Effective mass along ∇x from the ground state's density, in a rectangular lattice with plane group p2mm

In the infinite continuum, H = −∇² + (∇²√ρ)/√ρ has ground state √ρ, where

ρ = 1 + 0.35 C₁ + 0.25 C₂
C₁ = cos x
C₂ = cos x cos y

The coordinates are the phases of the reciprocal basis vectors, in which ∇² = ∂x² + 2∂y². For small k along ∇x the lowest band is φ|k|². Bound φ = m/m*, which is also a mean-field condensate's superfluid fraction at this density.

Bounds are rounded outwards (lower ones down, upper ones up). Percentages come from the printed numbers.

For periodic u, the state √ρ exp(iκ(x + u)) has energy κ²J, where J = ⟨ρ|∇(x + u)|²⟩ is a mean over the cell. The best u is exact to order κ², so φ = min J. Term by term, 0.4 ≤ ρ ≤ 1.6, so φ ≥ 0.4. By Cauchy–Schwarz, any conserved current also gives a lower bound. A uniform one gives φ ≥ 1/⟨1/ρ⟩ ≥ 0.91, and straight streamlines (Leggett) the mean of each line's harmonic mean, φ ≥ 0.91. At fixed x, ρ averages to 1 + 0.35 cos x, so the best u(x) gives the harmonic mean of that, φ ≤ 0.937.

Any u has a residual r = ∇·ρ∇(x + u), and correcting it would lower J by exactly ⟨r (−∇·ρ∇)⁻¹ r⟩. Replacing ρ there by its extremes puts the minimum between J − R/0.4 and J − R/1.6, where R = ⟨r (−∇²)⁻¹ r⟩. These five waves are needed, with −∇²f = tf:

wave | t | mean square
f₁ = sin x | 1 | 1/2
f₂ = sin x cos y | 3 | 1/4
f₃ = sin 2x | 4 | 1/2
f₄ = sin 2x cos y | 6 | 1/4
f₅ = sin 2x cos 2y | 12 | 1/4

∇x·∇C₁ = −f₁ and ∇x·∇C₂ = −f₂. So u = 0 has r = −0.35 f₁ − 0.25 f₂ and R = 0.35²×(1/2)/1 + 0.25²×(1/4)/3 ≈ 0.06646, giving 0.833 ≤ φ ≤ 0.959, which gains nothing from below. Next vary u in f₁ and f₂.

−∇·(C₁∇f₁) = f₃
−∇·(C₂∇f₁) = f₄
−∇·(C₁∇f₂) = 2 f₄
−∇·(C₂∇f₂) = (1/2) f₃ + (3/2) f₅

With coefficients c₁ and c₂, J = 1 + 0.35 c₁ + 0.125 c₂ + 0.5 c₁² + 0.75 c₂². Near its minimum, u = −0.35 f₁ − 0.08 f₂ has J ≈ 0.93355 and
r = −0.01 f₂ + 0.1325 f₃ + 0.1435 f₄ + 0.03 f₅.
Then R ≈ 0.00308 (71% from f₃, 28% from f₄, 0.61% from f₅ and the rest from f₂), so 0.9258 ≤ φ ≤ 0.9317. The best u has the symmetry of ∇x·∇ρ, and all such waves up to a cutoff give:

symmetrized waves in u | J ≤ | φ ≥ | φ ≤ | width/(1 − φ) | time
2 with t ≤ 3 | 0.9336 | 0.9257 | 0.9316 | 8.4% | 1 ms
6 with t ≤ 9 | 0.93016 | 0.92981 | 0.93007 | 0.37% | 5 ms
14 with t ≤ 24 | 0.9299835 | 0.9299780 | 0.9299822 | 0.0060% | 0.7 ms
32 with t ≤ 54 | 0.92998079 | 0.92998076 | 0.92998078 | 2.9×10⁻⁵% | 0.7 ms

So 1.07529103 ≤ m*/m ≤ 1.07529107. Second order in ρ − 1 gives 1 − 0.06646, which is provably too high, by about 5.1% of 1 − φ. Along ∇y, φ lies in [0.9886, 0.9887], so that direction is lighter.

Changing the modulation gives:

ρ | second order | certified φ
1 + 0.175 C₁ + 0.125 C₂ | 0.9834 | [0.9831, 0.9832]
1 + 0.25 C₂ | 0.9948 | [0.9947, 0.9948]
1 + 0.35 C₁ | 0.9388 | [0.9367, 0.9368]